Two equal rooms joined by three doors

The hard box 0 < x < 14, 0 < y < 10 has a thin hard wall at x = 7, open for 0 < y < 1, 2 < y < 5 and 8 < y < 9. Bound the lowest levels of the continuum −∇².

Bounds, including those on the lowest level's shift, are rounded outwards (lower ones down, upper ones up). Gaps and the shift come from the printed numbers.

Without the wall, the first levels are 37π²/2450 = 0.1491 and 149π²/4900 = 0.300117. With the doors shut, the first is 149π²/4900 = 0.300117. At energy E, the mode sin qy with q = mπ/10 has κ = √(q² − E), and with unit value at the wall and zero at both ends, its slope drops there by D = 2κ coth 7κ.

Weinstein's method lowers the levels by relaxing ψ = 0 on the wall to the single condition ∫gψ dy = 0. Take g = 3 on (1, 1.25), 3 on (1.25, 1.75), 9 on (1.75, 2), 12 on (5, 5.25), 3 on (5.25, 7.75), 2 on (7.75, 8) and 2 on (9, 9.25), so that G = ∫g sin qy dy = [3 cos(q) + 6 cos(7q/4) − 9 cos(2q) + 12 cos(5q) − 9 cos(21q/4) − cos(31q/4) − 2 cos(8q) + 2 cos(9q) − 2 cos(37q/4)]/q. At E = 0.261:

m | κ | D | G | G²/D ≤
1 | 0.40287i | −2.4192 | 12.1437 | −60.95
2 | 0.36577 | 0.7403 | −2.673 | 9.66
3 | 0.7920 | 1.584 | 1.249 | 0.99
4 | 1.1481 | 2.2962 | 8.0640 | 28.32
5 | 1.4854 | 2.971 | 3.019 | 3.07
6 | 1.8144 | 3.629 | −1.280 | 0.46
7 | 2.139 | 4.278 | −3.462 | 2.81
8 | 2.461 | 4.922 | −1.898 | 0.74
9 | 2.781 | 5.562 | 0.206 | 0.01
10 | 3.100 | 6.200 | −5.3114 | 4.56

The later terms add at most 9.79, for a total of at most −0.54. A negative total means that the constraint removes the one level below E, so λ₁ ≥ 0.261. From above, let ψ solve −∇²ψ = Eψ in each room. Across the doors it is piecewise linear, with 0 at the ends and 0 at 0.5, 4 at 2.5, 6 at 3.5, 5 at 4.5 and 1 at 8.5. Its transform is F = [−8 sin(2q) + 6 sin(5q/2) + 3 sin(7q/2) + 9 sin(9q/2) − 10 sin(5q) − 2 sin(8q) + 4 sin(17q/2) − 2 sin(9q)]/q². At E = 0.267:

m | κ | D | F | F²D ≤
1 | 0.41025i | −2.966 | 11.398 | −385.3
2 | 0.35747 | 0.7246 | 8.717 | 55.1
3 | 0.7882 | 1.576 | −1.603 | 4.1
4 | 1.1455 | 2.291 | −8.595 | 169.3
5 | 1.4834 | 2.967 | −3.717 | 41.0
6 | 1.8127 | 3.625 | 1.802 | 11.8
7 | 2.1375 | 4.275 | 2.461 | 25.9
8 | 2.4596 | 4.919 | 0.386 | 0.8
9 | 2.780 | 5.560 | −0.502 | 1.5
10 | 3.099 | 6.198 | 1.621 | 16.3

The later terms add at most 58.8, for a total of at most −0.7. This has the sign of ∫|∇ψ|² − Eψ², so λ₁ ≤ 0.267. With several functions of each kind the sums become matrices, whose negative eigenvalues count the levels. The first row below starts afresh, with a constant g on each piece of wall and a single hat function in each door, and later rows subdivide these, most finely near the wall's tips. Levels that the first row already fixes to within 0.05% are left out.

functions g, ψ | λ₁ | λ₃ | λ₅ | λ₁'s gap/shift | time
3, 3 | 0.251 to 0.274 | 0.529 to 0.569 | 0.722 to 0.787 | 63% | 0.1 s
13, 10 | 0.2620 to 0.2653 | 0.5549 to 0.5592 | 0.7503 to 0.7596 | 9.0% | 0.2 s
26, 23 | 0.26316 to 0.26398 | 0.5564 to 0.5576 | 0.7534 to 0.7559 | 2.2% | 0.2 s
55, 52 | 0.263509 to 0.263578 | 0.5568 to 0.5570 | 0.7544 to 0.7547 | 0.19% | 0.6 s

The shift of λ₁ from the shut room is 0.03653 to 0.03661, and the table divides by the first. This shift is also the splitting from the lowest odd state, since that ignores the doors.